Matching powers in a factorization for a five-term power-law potential in five dimensions

(a) A particle in five dimensions has H = −∇² + V with V = 9r⁴ + 6r³ + 7r² − 16r − 3/r (ħ²/2m = 1). E₀ is its lowest energy. Choose the factorization so as to cancel as much of V as possible. Does it give E₀ exactly?
(b) As in (a), with V = 9r⁴ + 6r³ + 13r² − 14r − 7/r.
(c) As in (a), with V = 9r⁴ + 6r³ + 19r² − 12r − 11/r.

Bounds are rounded outwards (lower ones down, upper ones up). Gaps and percentages come from the rounded numbers as printed.

(a) The ground state has no node, so work among radial states. Here ∇²ψ = ψ″ + 4ψ′/r, with weight r⁴.

For real W(r), integrating ‖ψ′ + Wψ‖² by parts gives H = A†A + U, with A = d/dr + W and U = V + div W − W², where div W = W′ + 4W/r (it is enough to treat ψ that vanish near r = 0). As A†A ≥ 0, E₀ ≥ inf U, and a number lies under U if the difference can be written with no negative term. Take W = ar² + br + k, and cancel the coefficients in U of
  r⁴: 9 − a² = 0, take a = 3
  r³: 6 − 2ab = 6 − 6b = 0, so b = 1
  r²: −2ak − b² + 7 = 6 − 6k = 0, so k = 1

With W = 3r² + r + 1,
  div W = 18r + 5 + 4/r and W² = 9r⁴ + 6r³ + 7r² + 2r + 1
  U = 4 + 1/r
  r(U − 4) = 1 ≥ 0
so E₀ ≥ 4, though not with equality, as U isn't constant.

It pays to cancel less. For W = 29r²/10 + 5r/4 + 3/4,
  div W = 87r/5 + 25/4 + 3/r and W² = 841r⁴/100 + 29r³/4 + 473r²/80 + 15r/8 + 9/16
  U = 59r⁴/100 − 5r³/4 + 87r²/80 − 19r/40 + 91/16
  U − 28/5 = (r − 1/2)²[(59/100)(r − 33/59)² + 8/1475] + (9/100)(r − 2/3)² ≥ 0
so E₀ ≥ 28/5 = 5.6.

Upper bound. The mean energy of any trial state is at least E₀. The state ψ = e^(−a²r²/2) has ⟨rⁿ⁺²⟩/⟨rⁿ⟩ = (n + 5)/(2a²) and ⟨r⟩ = 8/(3√π·a), and kinetic energy 5a²/2. So ⟨H⟩ = 5a²/2 + 315/(4a⁴) + 48/(√π·a³) + 35/(2a²) − 128/(3√π·a) − 4a/√π, which has a minimum near a = 2.17, and a = 11/5 gives E₀ ≤ 121/10 + 196875/58564 + 6000/(1331√π) + 875/242 − 640/(33√π) − 44/(5√π) < 5.714.

So 5.600 ≤ E₀ ≤ 5.714, a gap of 0.97% of the kinetic energy (11.7). Numerically (uncertified) E₀ ≈ 5.6147. On the same scale the lower bounds 4.000 and 5.600 miss it by 14% and 0.13%, and the upper by 0.85%.

(b) Take W = ar² + br + k, and cancel the coefficients in U of
  r⁴: 9 − a² = 0, take a = 3
  r³: 6 − 2ab = 6 − 6b = 0, so b = 1
  r²: −2ak − b² + 13 = 12 − 6k = 0, so k = 2

With W = 3r² + r + 2,
  div W = 18r + 5 + 8/r and W² = 9r⁴ + 6r³ + 13r² + 4r + 4
  U = 1 + 1/r
  r(U − 1) = 1 ≥ 0
so E₀ ≥ 1, though not with equality, as U isn't constant.

It pays to cancel less. For W = 29r/6 + 1/(3r),
  div W = 145/6 + 1/r² and W² = 841r²/36 + 29/9 + 1/(9r²)
  U = 9r⁴ + 6r³ − 373r²/36 − 14r + 377/18 − 7/r + 8/(9r²)
  r²(U − 67/36) = 9r⁶ + 6r⁵ − 373r⁴/36 − 14r³ + 229r²/12 − 7r + 8/9 = (r − 2/3)²[(r − 1/3)²(9r² + 81r/4 + 18) + 15r³/4 + 59r²/16] + 65r⁴/144 ≥ 0
so E₀ ≥ 67/36 > 1.861.

Upper bound. The state ψ = e^(−a²r²/2) has ⟨rⁿ⁺²⟩/⟨rⁿ⟩ = (n + 5)/(2a²) and ⟨r⟩ = 8/(3√π·a), and kinetic energy 5a²/2. So ⟨H⟩ = 5a²/2 + 315/(4a⁴) + 48/(√π·a³) + 65/(2a²) − 112/(3√π·a) − 28a/(3√π), which has a minimum near a = 2.44, and a = 12/5 gives E₀ ≤ 72/5 + 21875/9216 + 125/(36√π) + 1625/288 − 140/(9√π) − 112/(5√π) < 2.961.

So 1.861 ≤ E₀ ≤ 2.961, a gap of 7.3% of the kinetic energy (15.0). Numerically (uncertified) E₀ ≈ 2.8856. On the same scale the lower bounds 1.000 and 1.861 miss it by 13% and 6.8%, and the upper by 0.50%.

(c) Take W = ar² + br + k, and cancel the coefficients in U of
  r⁴: 9 − a² = 0, take a = 3
  r³: 6 − 2ab = 6 − 6b = 0, so b = 1
  r²: −2ak − b² + 19 = 18 − 6k = 0, so k = 3

With W = 3r² + r + 3,
  div W = 18r + 5 + 12/r and W² = 9r⁴ + 6r³ + 19r² + 6r + 9
  U = 1/r − 4
  r(U + 4) = 1 ≥ 0
so E₀ ≥ −4, though not with equality, as U isn't constant.

It pays to cancel less. For W = 6r + 5/(8r),
  div W = 30 + 15/(8r²) and W² = 36r² + 15/2 + 25/(64r²)
  U = 9r⁴ + 6r³ − 17r² − 12r + 45/2 − 11/r + 95/(64r²)
  r²(U + 17/6) = 9r⁶ + 6r⁵ − 17r⁴ − 12r³ + 76r²/3 − 11r + 95/64 = (r − 1/3)²[r(r − 2/3)²(9r + 24) + 18(r − 23/27)² + 172/6399] + (16/711)(r − 37/32)² ≥ 0
so E₀ ≥ −17/6 > −2.84.

Upper bound. The state ψ = e^(−a²r²/2) has ⟨rⁿ⁺²⟩/⟨rⁿ⟩ = (n + 5)/(2a²) and ⟨r⟩ = 8/(3√π·a), and kinetic energy 5a²/2. So ⟨H⟩ = 5a²/2 + 315/(4a⁴) + 48/(√π·a³) + 95/(2a²) − 32/(√π·a) − 44a/(3√π), which has a minimum near a = 2.76, and a = 8/3 gives E₀ ≤ 160/9 + 25515/16384 + 81/(32√π) + 855/128 − 12/√π − 352/(9√π) < −1.39.

So −2.84 ≤ E₀ ≤ −1.39, a gap of 7.4% of the kinetic energy (19.7). Numerically (uncertified) E₀ ≈ −1.799. On the same scale the lower bounds −4.00 and −2.84 miss it by 11% and 5.3%, and the upper by 2.1%.